A sum of squares for a cluster–Ising model on an infinite zigzag ladder

Each site has a spin ½ with Pauli matrices X, Y, Z, and a string is a product of these. H is the sum of h over all shifts of the site numbers by multiples of 2. Enclose the ground-state energy per cell, e₀, for
  (a) h = −Z₁Z₂X₃Z₄Z₅ − Z₂Z₃X₄Z₅Z₆ − 3Y₁Y₂ − 2Y₁Y₃ − 3Y₂Y₃ − 3Y₂Y₄
  (b) h = −Z₁Z₂X₃Z₄Z₅ − 2Z₂Z₃X₄Z₅Z₆ − Y₁Y₂ − Y₁Y₃ − 4Y₂Y₃ − 4Y₂Y₄
  (c) h = −2Z₁Z₂X₃Z₄Z₅ − 2Z₂Z₃X₄Z₅Z₆ + 2Z₁Z₂ + 2Z₁Z₃ + Z₂Z₃ + Z₂Z₄

Bounds are rounded outwards (lower ones down, upper ones up). Unless stated otherwise, percentages come from the rounded numbers as printed.

(a) Giving each term its own lowest eigenvalue, e₀ ≥ −13. The aim is to write the energy as a constant plus squares A†A, whose means cannot be negative. H is unchanged by shifts. Average the ground state over them, and write ≃ between operators that then have equal means. In A†A, two strings with real coefficients leave a cross term only if they commute, and a relative factor i reverses that. Take
  A₁ = 6 − Z₁Z₂X₃Z₄Z₅ − 3Y₄Y₆ − 3Y₅Y₆
    A₁² = 55 − 12Z₁Z₂X₃Z₄Z₅ − 36Y₄Y₆ − 36Y₅Y₆ + 18Y₄Y₅ ≃ 55 − 12Z₁Z₂X₃Z₄Z₅ − 36Y₂Y₄ − 36Y₁Y₂ + 18Y₂Y₃
  A₂ = 6 − Z₂Z₃X₄Z₅Z₆ − 2Y₅Y₇ − 4Y₆Y₇
    A₂² = 57 − 12Z₂Z₃X₄Z₅Z₆ − 24Y₅Y₇ − 48Y₆Y₇ + 16Y₅Y₆ ≃ 57 − 12Z₂Z₃X₄Z₅Z₆ − 24Y₁Y₃ − 48Y₂Y₃ + 16Y₁Y₂
Let W = A₁² + A₂², and compare it with the energy term by term:
operator | coefficient in W | in 12h
Z₁Z₂X₃Z₄Z₅ | −12 | −12
Z₂Z₃X₄Z₅Z₆ | −12 | −12
Y₁Y₂ | −36 + 16 = −20 | −36
Y₁Y₃ | −24 | −24
Y₂Y₃ | 18 − 48 = −30 | −36
Y₂Y₄ | −36 | −36
1 | 55 + 57 = 112 | 0
So 12h ≃ W − 112 − 16Y₁Y₂ − 6Y₂Y₃. As ⟨W⟩ ≥ 0 and no string's mean exceeds 1 in size, e₀ ≥ (−112 − 16 − 6)/12 = −67/6 ≥ −11.1667.

For an upper bound, take the uniform mixture with Y₂Y₃ = Y₂Y₄ = 1, repeated every two sites. Only products of the fixed strings have nonzero means, so ⟨Z₁Z₂X₃Z₄Z₅⟩ = ⟨Z₂Z₃X₄Z₅Z₆⟩ = 0, ⟨Y₁Y₂⟩ = ⟨Y₁Y₃⟩ = 1. This gives ⟨h⟩ = −3 − 2 − 3 − 3 = −11.

Hence −11.1667 ≤ e₀ ≤ −11, a gap of 1.5% of the trial energy's depth below the spectrum's mean (at 0). A ring of 12 sites gives −11.063 (uncertified). Of the unrounded lower bound's slack in that ring, in shares rounded to add up, the squares in turn hold 48%, 45%, and the leftover terms 7%.

(b) Term by term, e₀ ≥ −13. Average as before. Take
  A₁ = 8 − 2Z₂Z₃X₄Z₅Z₆ − Y₅Y₇ − 5Y₆Y₇ − 2Y₆Y₈
    A₁² = 98 − 32Z₂Z₃X₄Z₅Z₆ − 16Y₅Y₇ − 80Y₆Y₇ − 32Y₆Y₈ + 10Y₅Y₆ + 4Y₅Y₆Y₇Y₈ + 20Y₇Y₈ ≃ 98 − 32Z₂Z₃X₄Z₅Z₆ − 16Y₁Y₃ − 80Y₂Y₃ − 32Y₂Y₄ + 30Y₁Y₂ + 4Y₁Y₂Y₃Y₄
  A₂ = 4 − Z₁Z₂X₃Z₄Z₅ − 2Y₄Y₆ − 2Y₅Y₆
    A₂² = 25 − 8Z₁Z₂X₃Z₄Z₅ − 16Y₄Y₆ − 16Y₅Y₆ + 8Y₄Y₅ ≃ 25 − 8Z₁Z₂X₃Z₄Z₅ − 16Y₂Y₄ − 16Y₁Y₂ + 8Y₂Y₃
Let W = A₁² + 2A₂²:
operator | in W | in 16h
Z₁Z₂X₃Z₄Z₅ | 2·(−8) = −16 | −16
Z₂Z₃X₄Z₅Z₆ | −32 | −32
Y₁Y₂ | 30 + 2·(−16) = −2 | −16
Y₁Y₃ | −16 | −16
Y₂Y₃ | −80 + 2·8 = −64 | −64
Y₂Y₄ | −32 + 2·(−16) = −64 | −64
Y₁Y₂Y₃Y₄ | 4 | 0
1 | 98 + 2·25 = 148 | 0
So 16h ≃ W − 148 − 14Y₁Y₂ − 4Y₁Y₂Y₃Y₄. Thus e₀ ≥ (−148 − 14 − 4)/16 = −83/8 = −10.375.

For an upper bound, take the uniform mixture with Y₂Y₃ = Y₂Y₄ = 1, repeated every two sites. Then ⟨Z₁Z₂X₃Z₄Z₅⟩ = ⟨Z₂Z₃X₄Z₅Z₆⟩ = 0, ⟨Y₁Y₂⟩ = ⟨Y₁Y₃⟩ = 1. This gives ⟨h⟩ = −1 − 1 − 4 − 4 = −10.

Hence −10.375 ≤ e₀ ≤ −10, a gap of 3.8% of the trial energy's depth below the spectrum's mean (at 0). A ring of 12 sites gives −10.168. The squares hold 38%, 54%, and the leftover terms 8%.

(c) Term by term, e₀ ≥ −10. Average as before. Take
  A₁ = 3 − 2Z₂Z₃X₄Z₅Z₆ + Z₂Z₄ + Z₃Z₄
    A₁² = 15 − 12Z₂Z₃X₄Z₅Z₆ + 6Z₂Z₄ + 6Z₃Z₄ + 2Z₂Z₃ ≃ 15 − 12Z₂Z₃X₄Z₅Z₆ + 6Z₂Z₄ + 6Z₁Z₂ + 2Z₂Z₃
  A₂ = 2Z₃Z₄ + Z₃Z₅ + 3Z₄Z₅ − 2Z₁Z₂X₃
    A₂² = 18 + 4Z₄Z₅ + 12Z₃Z₅ + 6Z₃Z₄ − 12Z₁Z₂X₃Z₄Z₅ ≃ 18 + 4Z₂Z₃ + 12Z₁Z₃ + 6Z₁Z₂ − 12Z₁Z₂X₃Z₄Z₅
Let W = A₁² + A₂²:
operator | in W | in 6h
Z₁Z₂X₃Z₄Z₅ | −12 | −12
Z₂Z₃X₄Z₅Z₆ | −12 | −12
Z₁Z₂ | 6 + 6 = 12 | 12
Z₁Z₃ | 12 | 12
Z₂Z₃ | 2 + 4 = 6 | 6
Z₂Z₄ | 6 | 6
1 | 15 + 18 = 33 | 0
So 6h ≃ W − 33. As ⟨W⟩ ≥ 0, e₀ ≥ −11/2 = −5.5.

For an upper bound, start from the uniform mixture with Z₁Z₂ = Z₁Z₃ = −1, repeated every two sites. With c = cos θ and s = sin θ, U = exp(iθG/2) has U†PU = cP + i·sPG if P anticommutes with G. Apply U, with all its repeats, in turn for
  G = Z₂Y₄Z₅Z₆, c₁ = 4/5, s₁ = 3/5
  G = Z₁Z₂Y₃Z₅, c₂ = 24/25, s₂ = 7/25
Only products of the fixed strings have nonzero means in the starting state, so ⟨Z₁Z₂X₃Z₄Z₅⟩ = c₁s₂ = 28/125, ⟨Z₂Z₃X₄Z₅Z₆⟩ = s₁c₂ = 72/125, ⟨Z₁Z₂⟩ = −c₁c₂ = −96/125, ⟨Z₁Z₃⟩ = −c₂² = −576/625, ⟨Z₂Z₃⟩ = c₁c₂ = 96/125, ⟨Z₂Z₄⟩ = −c₁² = −16/25. This gives ⟨h⟩ = −2·(28/125) − 2·(72/125) + 2·(−96/125) + 2·(−576/625) + 96/125 − 16/25 = −4.8512.

Hence −5.5 ≤ e₀ ≤ −4.8512, a gap of 13% of the trial energy's depth below the spectrum's mean (at 0). A ring of 12 sites gives −5.146. The squares hold 32%, 68%.